Quantum bond vibrations in a C₂₁H₁₅⁺ skeleton with one five-membered ring, one six-membered ring and two eight-membered rings

In a Su–Schrieffer–Heeger model without Coulomb terms, 20 π electrons in all, each of spin ½, move on 21 carbon atoms, bonded along 1–2–3–4–5–6–7–8–9–10–11–12–13–14–15–16–17–18–1, 5–16, 6–13, 9–21–20–19–10. The one-electron matrix h has −t on each of the 24 bonds, and each t is the coordinate of its own untruncated oscillator, with the potential (t − 1)²/κ and the quantum ω. In units of an unstrained bond's hopping, κ = 1 and ω = 0.1. Enclose the ground energy E, counted from the free oscillators' zero-point energy.

Bounds are rounded outwards (lower ones down, upper ones up), and both terms of a bond's energy are rounded so as to lower it. The tables' gaps come from the printed numbers.

At t = 1, det(x + h) = x²¹ − 24x¹⁹ + 243x¹⁷ − 2x¹⁶ − 1358x¹⁵ + 34x¹⁴ + 4596x¹³ − 228x¹² − 9703x¹¹ + 778x¹⁰ + 12640x⁹ − 1438x⁸ − 9620x⁷ + 1394x⁶ + 3760x⁵ − 608x⁴ − 552x³ + 72x² + 16x − 2. The occupied Hückel levels are −2.438, −2.238, −1.868, −1.607, −1.551, −1.366, −1.116, −0.963, −0.576, −0.187, which before rounding give −27.824. A Lewis structure that doubles 1–18, 3–4, 5–6, 7–8, 9–21, 10–11, 12–13, 14–15, 16–17, 19–20, at t = 2, gives E ≤ −10·3 = −30.

At any geometry the electrons' energy is at least −tr|X| − μ, with X = h − μ, and tr|X| ≤ tr(A + XA⁻¹X)/2 for every matrix A > 0. That is quadratic in the t's, so H lies above a set of softened harmonic oscillators. For μ = 0 and a diagonal A, each atom adds −A/2. A bond gains −ct², with c the mean of 1/A on its two atoms, and its ground energy is −c/(1 − κc) + (ω/2)(√(1 − κc) − 1).
A = 2.5, as in McClelland's bound, gives E ≥ −21·1.25 − 24(0.6667 + 0.0113) = −42.522. Better, take A = 2.4 on the 15 atoms with two bonds and 2.8 on the six atoms with three bonds:
ten bonds of type 2–2: c = 5/12, 1 − κc = 7/12, energy −0.7143 − 0.0119
ten bonds of type 2–3: c = 65/168, 1 − κc = 103/168, energy −0.6311 − 0.0109
four bonds of type 3–3: c = 5/14, 1 − κc = 9/14, energy −0.5556 − 0.01
So E ≥ −(15·2.4 + 6·2.8)/2 − 10·0.7262 − 10·0.642 − 4·0.5656 = −42.3444.

From above, relaxing the bonds to t = 1 + κp, with p the bond order, moves the levels to −3.77, −3.46, −2.96, −2.60, −2.47, −2.23, −1.85, −1.51, −1.06, −0.60, at an elastic cost of 8.740. From the unrounded levels, that determinant gives E ≤ −36.289, and mixing in states with one phonon and one electron–hole pair gives E ≤ −36.399 (50 ms). The unrounded levels' HOMO–LUMO gap goes from 0.064 to 0.510. The tables give upper minus lower bound relative to the upper bound's gain over Hückel, here 8.575. The choice A = |X|, with μ at the Fermi level, makes the inequality exact at one geometry. At the relaxed one its diagonal is 2.11, 2.11, 2.12, 2.10, 2.34, 2.37, 2.03, 2.08, 2.33, 2.31, 2.08, 1.99, 2.41, 2.11, 2.15, 2.35, 2.10, 2.11, 2.05, 2.08, 2.03. The first two rows are worked above, and the last bound is a separate certificate with a full matrix A.
A | E ≥ | gap
a number | −42.522 | 71%
by number of bonds | −42.3444 | 69%
|X| with every t ≈ 1.57 | no bound: the oscillators are unstable | undefined
|X| at the relaxed geometry | no bound: the oscillators are unstable | undefined
optimized (0.1 s) | −37.038 | 7.5%

The optimized A leaves frequencies of 0.09 to 0.80 times ω. Against the determinant it loses 0.749, 24% of that in the potential's minimum and 76% in zero-point energy, while the phonon admixture gains 0.110. Uncertified:
bonds | Hückel p | relaxed t | mean t in the lower bound
1–2 | 0.54 | 1.90 | 1.70
1–18 | 0.68 | 1.32 | 1.50
2–3 | 0.67 | 1.31 | 1.50
3–4 | 0.57 | 1.90 | 1.72
4–5 | 0.60 | 1.30 | 1.46
5–6 | 0.56 | 1.55 | 1.54
5–16 | 0.38 | 1.66 | 1.49
6–7 | 0.48 | 1.56 | 1.50
6–13 | 0.51 | 1.43 | 1.47
7–8 | 0.76 | 1.67 | 1.70
8–9 | 0.48 | 1.58 | 1.52
9–10 | 0.48 | 1.21 | 1.35
9–21 | 0.61 | 1.68 | 1.60
10–11 | 0.51 | 1.66 | 1.53
10–19 | 0.57 | 1.59 | 1.60
11–12 | 0.72 | 1.59 | 1.70
12–13 | 0.51 | 1.62 | 1.50
13–14 | 0.55 | 1.51 | 1.55
14–15 | 0.71 | 1.76 | 1.70
15–16 | 0.56 | 1.53 | 1.56
16–17 | 0.61 | 1.32 | 1.45
17–18 | 0.56 | 1.89 | 1.72
19–20 | 0.66 | 1.68 | 1.62
20–21 | 0.63 | 1.58 | 1.62

one change | range of relaxed t | E ≥, relaxed A | E ≥, optimized A | E ≤ | gap
ω = 0.03 | as above | unstable | −36.629 | −36.324 | 3.6%
ω = 0.3 | as above | unstable | −38.065 | −36.578 | 17%
ω = 0.5 | as above | unstable | −38.961 | −36.726 | 25%
ω = 1 | as above | unstable | −40.931 | −37.015 | 43%
κ = 0.1 | 1.04 to 1.08 | −28.850 | −28.795 | −28.669 | 15%
κ = 0.2 | 1.07 to 1.15 | unstable | −29.726 | −29.513 | 13%
κ = 0.3 | 1.11 to 1.23 | unstable | −30.646 | −30.356 | 11%
κ = 1.2 | 1.24 to 2.09 | unstable | −38.887 | −38.163 | 7.0%
κ = 1.5 | 1.31 to 2.39 | unstable | −41.698 | −40.832 | 6.7%